Certified correlations of the spin-(½, 1) Heisenberg sawtooth chain

Each cell n ∈ ℤ has spins aₙ and bₙ of lengths ½ and 1 (ħ = 1), and

H = Σₙ [aₙ·bₙ + bₙ·aₙ₊₁ + 1.5 aₙ·aₙ₊₁].

Bound the mean of O = aₙ·bₙ, averaged over n, in every ground state, and then other correlations.

Bounds are rounded outwards (lower ones down, upper ones up). Widths come from the printed bounds.

The spectrum of O runs from −1 to 0.5. A matrix-product state of bond dimension χ = 48 has energy at most U = −1.24342 per cell. A ground state of H is a trial state for H + tΣₙO, so if that operator's energy is at least L(t), then t⟨O⟩ ≥ L(t) − U.

For t = 0.25, that operator is the sum of the translates of

K = 0.25 a₁·b₁ + a₂·b₂ + 0.75 b₁·a₂ + 0.25 b₂·a₃ + 0.75 a₁·a₂ + 0.75 a₂·a₃.

The sectors of K begin at −1.444 for total spin ½, −1.451 for 3/2, −1.427 for 5/2 and 1.5 for 7/2. The lowest is a root of 512λ³ + 576λ² − 248λ − 9. So ⟨O⟩ ≥ (−1.451 + 1.24342)/0.25 ≥ −0.831.

For t = −0.25, take

K = 0.27 a₁·b₁ + 0.48 a₂·b₂ + 0.8 b₁·a₂ + 0.2 b₂·a₃ + 0.76 a₁·a₂ + 0.74 a₂·a₃.

The sectors of K begin at −1.141 for total spin ½, −1.139 for 3/2, −1.136 for 5/2 and 1.25 for 7/2. So ⟨O⟩ ≤ (−1.141 + 1.24342)/(−0.25) ≤ −0.409.

Averaged over translations, any state's density matrix on the consecutive sites a₁, b₁, a₂, b₂, a₃, b₃, a₄, b₄, a₅ (written a₁…a₅) has equal marginals on its first and last seven spins. Minimizing the energy over all such matrices, at round values of t picked with hindsight from the optimization below, gives:

t | L(t) | ⟨O⟩
−0.05 | −1.2120 | ≤ −0.628
−0.02 | −1.23063 | ≤ −0.639
−0.01 | −1.23713 | ≤ −0.629
0.01 | −1.25049 | ≥ −0.707
0.02 | −1.25735 | ≥ −0.697
0.05 | −1.2786 | ≥ −0.704

With t optimized for each side (in places only coarsely), and shown rounded, the interval closes as follows. Each row rests on separate certificates, which are not printed. At infinite t, H drops out, which leaves a bound on O alone, such as an end of its spectrum. Widths are fractions of the operator's spectral range.

best cluster tried of each length, by L(0) | L(0) | best t found (lower, upper) | ⟨O⟩ | width | time
a₁b₁a₂ | −1.62501 | ∞, −0.40 | −1 to −0.046 | 64% | 0.06 s
a₁…b₂ | −1.360 | 0.92, −0.40 | −0.927 to −0.046 | 59% | 0.1 s
a₁…a₃ | −1.25001 | 0.1275, −0.0903 | −0.780 to −0.508 | 18% | 0.1 s
a₁…b₃ | −1.2498 | 0.12, −0.092 | −0.769 to −0.522 | 16% | 0.2 s
a₁…a₄ | −1.2471 | 0.087, −0.073 | −0.748 to −0.567 | 12% | 0.4 s
a₁…b₄ | −1.2456 | 0.065, −0.0565 | −0.733 to −0.592 | 9.4% | 1 s
a₁…a₅ | −1.24375 | 0.028, −0.020 | −0.697 to −0.639 | 3.9% | 19 s

Without any U, a₁…a₅ allows −1 to 0.5; with U = −0.708 (χ = 1), −1 to 0.495; with U = −1.21 (χ = 2), −0.898 to −0.352; with U = −1.2413 (χ = 4), −0.742 to −0.588.

The same method bounds other means. The last two columns, from the density matrix that gives L(0) and from the trial state, are uncertified.

operator | spectral range | proved on a₁…a₅ | width | at L(0) | trial state
aₙ·bₙ | 1.5 | −0.697 to −0.639 | 3.9% | −0.668 | −0.669
aₙ·aₙ₊₁ | 1 | 0.050 to 0.074 | 2.4% | 0.062 | 0.064
bₙ·bₙ₊₁ | 3 | 0.604 to 0.650 | 1.5% | 0.628 | 0.633
aₙ·bₙ₊₁ | 1.5 | −0.099 to −0.057 | 2.8% | −0.078 | −0.082
aₙ·aₙ₊₂ | 1 | 0.008 to 0.033 | 2.5% | 0.021 | 0.023
bₙ·bₙ₊₂ | 3 | 0.338 to 0.429 | 3.0% | 0.385 | 0.396
aₙ·bₙ₊₂ | 1.5 | −0.153 to −0.082 | 4.7% | −0.118 | −0.120
aₙ·aₙ₊₃ | 1 | 0.009 to 0.067 | 5.8% | 0.040 | 0.037
bₙ·bₙ₊₃ | 3 | 0.341 to 0.614 | 9.1% | 0.498 | 0.481

These averages over n have consequences. The spins aₙ and bₙ are entangled for at least some n, as −0.639 < −0.5, the limit for separable states. The term 1.5 aₙ·aₙ₊₁ has a positive mean energy, at least 0.075.